Kerr modes with frequency doubling on a star with three arms

The a are boson annihilation operators, with no limit on the numbers n = a†a. Enclose the lowest eigenvalue E₀ of
  (a) H = 2a₁†a₁ − 8a₂†a₂ − 8a₃†a₃ − 8a₄†a₄ + a₁†²a₁² + 3a₂†²a₂² + 3a₃†²a₃² + 3a₄†²a₄² − (4a₁ + 3a₂ + 3a₃ + 3a₄ + 4a₂†²a₁ + 4a₃†²a₁ + 4a₄†²a₁ + h.c.)
  (b) H = 6a₁†a₁ + 2a₂†a₂ + 6a₃†a₃ + 2a₄†a₄ + a₁†²a₁² + a₂†²a₂² + 3a₃†²a₃² + a₄†²a₄² − (12a₁ + 12a₂ + 12a₃ + 12a₄ + 3a₂†²a₁ + 3a₃†²a₁ + 3a₄†²a₁ + h.c.)
  (c) H = 4a₁†a₁ + 4a₂†a₂ + 4a₃†a₃ + 4a₄†a₄ + 3a₁†²a₁² + a₂†²a₂² + a₃†²a₃² + a₄†²a₄² − (2a₁ + 4a₂ + 4a₃ + 4a₄ + a₂†²a₁ + a₃†²a₁ + a₄†²a₁ + h.c.)
  (d) H = 4a₁†a₁ + 6a₂†a₂ + 6a₃†a₃ + 6a₄†a₄ + a₁†²a₁² + 3a₂†²a₂² + 3a₃†²a₃² + 3a₄†²a₄² − (6a₁ + 8a₂ + 8a₃ + 8a₄ + 4a₂†²a₁ + 4a₃†²a₁ + 4a₄†²a₁ + h.c.)

(a) With |A|² = A†A, put each term that changes the n's into a square:
  2|2a₁ − a₂²|² = 8a₁†a₁ + 2a₂†²a₂² − (4a₂†²a₁ + h.c.)
  2|2a₁ − a₃²|² = 8a₁†a₁ + 2a₃†²a₃² − (4a₃†²a₁ + h.c.)
  2|2a₁ − a₄²|² = 8a₁†a₁ + 2a₄†²a₄² − (4a₄†²a₁ + h.c.)
  (4/3)|−3 + a₁|² = 12 + (4/3)a₁†a₁ − (4a₁ + h.c.)
  (3/2)|−2 + a₂|² = 6 + (3/2)a₂†a₂ − (3a₂ + h.c.)
  (3/2)|−2 + a₃|² = 6 + (3/2)a₃†a₃ − (3a₃ + h.c.)
  (3/2)|−2 + a₄|² = 6 + (3/2)a₄†a₄ − (3a₄ + h.c.)
Since a†²a² = n(n − 1), what is left is −30 and a function of each whole number n:
  n₁(n₁ − 1) − (70/3)n₁ ≥ −148, at n₁ = 12
  n₂(n₂ − 1) − (19/2)n₂ ≥ −55/2, at n₂ = 5
  n₃(n₃ − 1) − (19/2)n₃ ≥ −55/2, at n₃ = 5
  n₄(n₄ − 1) − (19/2)n₄ ≥ −55/2, at n₄ = 5
The squares are nonnegative, so adding all this gives E₀ ≥ −521/2 = −260.5.

For an upper bound, take coherent states with α = (3.2, 2.4, 2.4, 2.4), which replace each a and a† by its α. Then ⟨H⟩ = 2·10.24 − 8·5.76 − 8·5.76 − 8·5.76 + 104.8576 + 3·33.1776 + 3·33.1776 + 3·33.1776 − 8·3.2 − 6·2.4 − 6·2.4 − 6·2.4 − 8·18.432 − 8·18.432 − 8·18.432 = −225.472.

Hence −260.5 ≤ E₀ ≤ −225.472, a gap of 16% of the trial energy's depth below the vacuum (at 0).

(b) Take
  (3/4)|4a₁ − a₂²|² = 12a₁†a₁ + (3/4)a₂†²a₂² − (3a₂†²a₁ + h.c.)
  3|a₁ − a₃²|² = 3a₁†a₁ + 3a₃†²a₃² − (3a₃†²a₁ + h.c.)
  (3/4)|4a₁ − a₄²|² = 12a₁†a₁ + (3/4)a₄†²a₄² − (3a₄†²a₁ + h.c.)
  3|−4 + a₁|² = 48 + 3a₁†a₁ − (12a₁ + h.c.)
  (6/5)|−5 + 2a₂|² = 30 + (24/5)a₂†a₂ − (12a₂ + h.c.)
  6|−2 + a₃|² = 24 + 6a₃†a₃ − (12a₃ + h.c.)
  (6/5)|−5 + 2a₄|² = 30 + (24/5)a₄†a₄ − (12a₄ + h.c.)
What is left is −132 and
  n₁(n₁ − 1) − 24n₁ ≥ −156, at n₁ = 12
  (1/4)n₂(n₂ − 1) − (14/5)n₂ ≥ −93/10, at n₂ = 6
  nothing on site 3
  (1/4)n₄(n₄ − 1) − (14/5)n₄ ≥ −93/10, at n₄ = 6
So E₀ ≥ −1533/5 = −306.6.

For an upper bound, take coherent states with α = (3.2, 3.2, 1.8, 3.2). Then ⟨H⟩ = 6·10.24 + 2·10.24 + 6·3.24 + 2·10.24 + 104.8576 + 104.8576 + 3·10.4976 + 104.8576 − 24·3.2 − 24·3.2 − 24·1.8 − 24·3.2 − 6·32.768 − 6·10.368 − 6·32.768 = −261.1184.

Hence −306.6 ≤ E₀ ≤ −261.1184, a gap of 17% of the trial energy's depth below the vacuum (at 0).

(c) Take
  |a₁ − a₂²|² = a₁†a₁ + a₂†²a₂² − (a₂†²a₁ + h.c.)
  |a₁ − a₃²|² = a₁†a₁ + a₃†²a₃² − (a₃†²a₁ + h.c.)
  |a₁ − a₄²|² = a₁†a₁ + a₄†²a₄² − (a₄†²a₁ + h.c.)
  2|−1 + a₁|² = 2 + 2a₁†a₁ − (2a₁ + h.c.)
  4|−1 + a₂|² = 4 + 4a₂†a₂ − (4a₂ + h.c.)
  4|−1 + a₃|² = 4 + 4a₃†a₃ − (4a₃ + h.c.)
  4|−1 + a₄|² = 4 + 4a₄†a₄ − (4a₄ + h.c.)
What is left is −14 and
  3n₁(n₁ − 1) − n₁ ≥ −1, at n₁ = 1
  nothing on site 2
  nothing on site 3
  nothing on site 4
So E₀ ≥ −15.

For an upper bound, take coherent states with α = (0.6, 1, 1, 1). Then ⟨H⟩ = 4·0.36 + 4 + 4 + 4 + 3·0.1296 + 1 + 1 + 1 − 4·0.6 − 8 − 8 − 8 − 2·0.6 − 2·0.6 − 2·0.6 = −13.1712.

Hence −15 ≤ E₀ ≤ −13.1712, a gap of 14% of the trial energy's depth below the vacuum (at 0).

(d) Take
  (1/3)|4a₁ − 3a₂²|² = (16/3)a₁†a₁ + 3a₂†²a₂² − (4a₂†²a₁ + h.c.)
  (1/3)|4a₁ − 3a₃²|² = (16/3)a₁†a₁ + 3a₃†²a₃² − (4a₃†²a₁ + h.c.)
  (1/3)|4a₁ − 3a₄²|² = (16/3)a₁†a₁ + 3a₄†²a₄² − (4a₄†²a₁ + h.c.)
  2|−3 + a₁|² = 18 + 2a₁†a₁ − (6a₁ + h.c.)
  (2/3)|−4 + 3a₂|² = 32/3 + 6a₂†a₂ − (8a₂ + h.c.)
  (2/3)|−4 + 3a₃|² = 32/3 + 6a₃†a₃ − (8a₃ + h.c.)
  (2/3)|−4 + 3a₄|² = 32/3 + 6a₄†a₄ − (8a₄ + h.c.)
What is left is −50 and
  n₁(n₁ − 1) − 14n₁ ≥ −56, at n₁ = 7
  nothing on site 2
  nothing on site 3
  nothing on site 4
So E₀ ≥ −106.

For an upper bound, take coherent states with α = (2.6, 1.8, 1.8, 1.8). Then ⟨H⟩ = 4·6.76 + 6·3.24 + 6·3.24 + 6·3.24 + 45.6976 + 3·10.4976 + 3·10.4976 + 3·10.4976 − 12·2.6 − 16·1.8 − 16·1.8 − 16·1.8 − 8·8.424 − 8·8.424 − 8·8.424 = −94.24.

Hence −106 ≤ E₀ ≤ −94.24, a gap of 12% of the trial energy's depth below the vacuum (at 0).